A correlation in the repulsive lattice gas on the pyrochlore lattice

The infinite pyrochlore lattice has sites A, B, C and D in each cell (x,y,z). The bonds are A–B, A–B(−1,0,0), A–C, A–C(0,−1,0), A–D, A–D(0,0,−1), B–C, B–C(1,−1,0), B–D, B–D(1,0,−1), C–D, C–D(0,1,−1) and their translates, where a bare letter means cell 0. Each site holds n = 0 or 1 particles. The Boltzmann weight has a factor (3/5)^(nᵢnⱼ) for each bond. Bound ⟨nᵢnⱼ⟩ on sites A and C, averaged over the lattice's symmetries, in any periodic Gibbs state.

Bounds are rounded outwards (lower ones down, upper ones up), and the gaps between them come from the printed numbers.

Averaging over lattice symmetries keeps a state Gibbs. In a Gibbs state any finite set of free sites has Boltzmann probabilities given its boundary (the Dobrushin–Lanford–Ruelle equations), but the boundary's distribution is unknown. So any quantity's average lies between its least and greatest conditional mean, and terms that average to zero by symmetry may be added to it first. The tables give these conditional means, with one boundary state for each distinct row of means, and in each ⟨X⟩ is the wanted average.

Let site 0 = A be free, with the boundary 1 = B, 2 = B(−1,0,0), 3 = C, 4 = C(0,−1,0), 5 = D, 6 = D(0,0,−1). Take X = (n₀n₁ + n₀n₂ + n₀n₃ + n₀n₄ + n₀n₅ + n₀n₆)/6, Y = n₀, V = (n₁ + n₂ + n₃ + n₄ + n₅ + n₆)/6 and W = (n₁n₃ + n₁n₅ + n₂n₄ + n₂n₆ + n₃n₅ + n₄n₆)/6. By symmetry ⟨Y⟩ = ⟨V⟩ and ⟨X⟩ = ⟨W⟩.
boundary | odds 0:1 | X | Y | V | W | X + (7/57)(Y − V) − (6/29)(X − W) | X + (1/11)(Y − V)
000000 | 1:1 | 0 | 1/2 | 0 | 0 | 7/114 | 0.045
000001 | 5:3 | 1/16 | 3/8 | 1/6 | 0 | 0.075 | 0.081
000011 | 25:9 | 3/34 | 9/34 | 1/3 | 0 | 0.062 | 46/561
000101 | 25:9 | 3/34 | 9/34 | 1/3 | 1/6 | 0.096 | 46/561
000111 | 125:27 | 27/304 | 27/152 | 1/2 | 1/6 | 0.065 | 0.060
001111 | 625:81 | 27/353 | 81/706 | 2/3 | 1/3 | 0.062 | 0.026
010101 | 125:27 | 27/304 | 27/152 | 1/2 | 1/2 | 0.134 | 0.060
010111 | 625:81 | 27/353 | 81/706 | 2/3 | 1/2 | 0.096 | 0.026
011111 | 3125:243 | 0.060 | 0.072 | 5/6 | 2/3 | 0.092 | −0.009
111111 | 15625:729 | 0.045 | 0.045 | 1 | 1 | 0.125 | −0.042
X + (7/57)(Y − V) − (6/29)(X − W) is least at 000000, so ⟨X⟩ ≥ 7/114. X + (1/11)(Y − V) is greatest at 000011 and 000101, so ⟨X⟩ ≤ 46/561.

Using every such identity gives a linear program for the boundary states' probabilities. Each row below adds one set of free sites, which replaces any that it contains. Gaps are relative to |⟨nᵢnⱼ⟩|, which is 0.0715 at the last row's midpoint.
region added | unknowns | ⟨nᵢnⱼ⟩ ≥ | ⟨nᵢnⱼ⟩ ≤ | gap | time
each single site | 13 | 0.061 | 0.081 | 28% | 0.01 s
B(−1,0,0), A | 84 | 0.0693 | 0.0739 | 6.4% | 0.03 s
C(0,−1,0), B(−1,0,0), A | 208 | 0.0700 | 0.0739 | 5.5% | 0.09 s
A, B, A(1,0,0) | 496 | 0.0702 | 0.0727 | 3.5% | 0.4 s
D(0,0,−1), C(0,−1,0), B(−1,0,0), A | 506 | 0.0703 | 0.0727 | 3.4% | 0.4 s

In row 3, the range is [0.0074, 0.1357] from one region and its own symmetries alone, [0.0669, 0.0960] with identities between single sites and [0.0698, 0.0739] with those between pairs. The largest shifts, in total variation, that each neighbour alone can cause in a site's distribution sum to as much as 6×1/8 = 0.750, so Dobrushin's criterion proves the Gibbs state unique. With the weight (3/5)^(nᵢnⱼ) changed to w^(nᵢnⱼ), row 3 gives [0.0190, 0.0240] at w = 1/4, [0.0358, 0.0406] at w = 2/5, [0.1121, 0.1146] at w = 3/4 and [0.1459, 0.1474] at w = 5/6.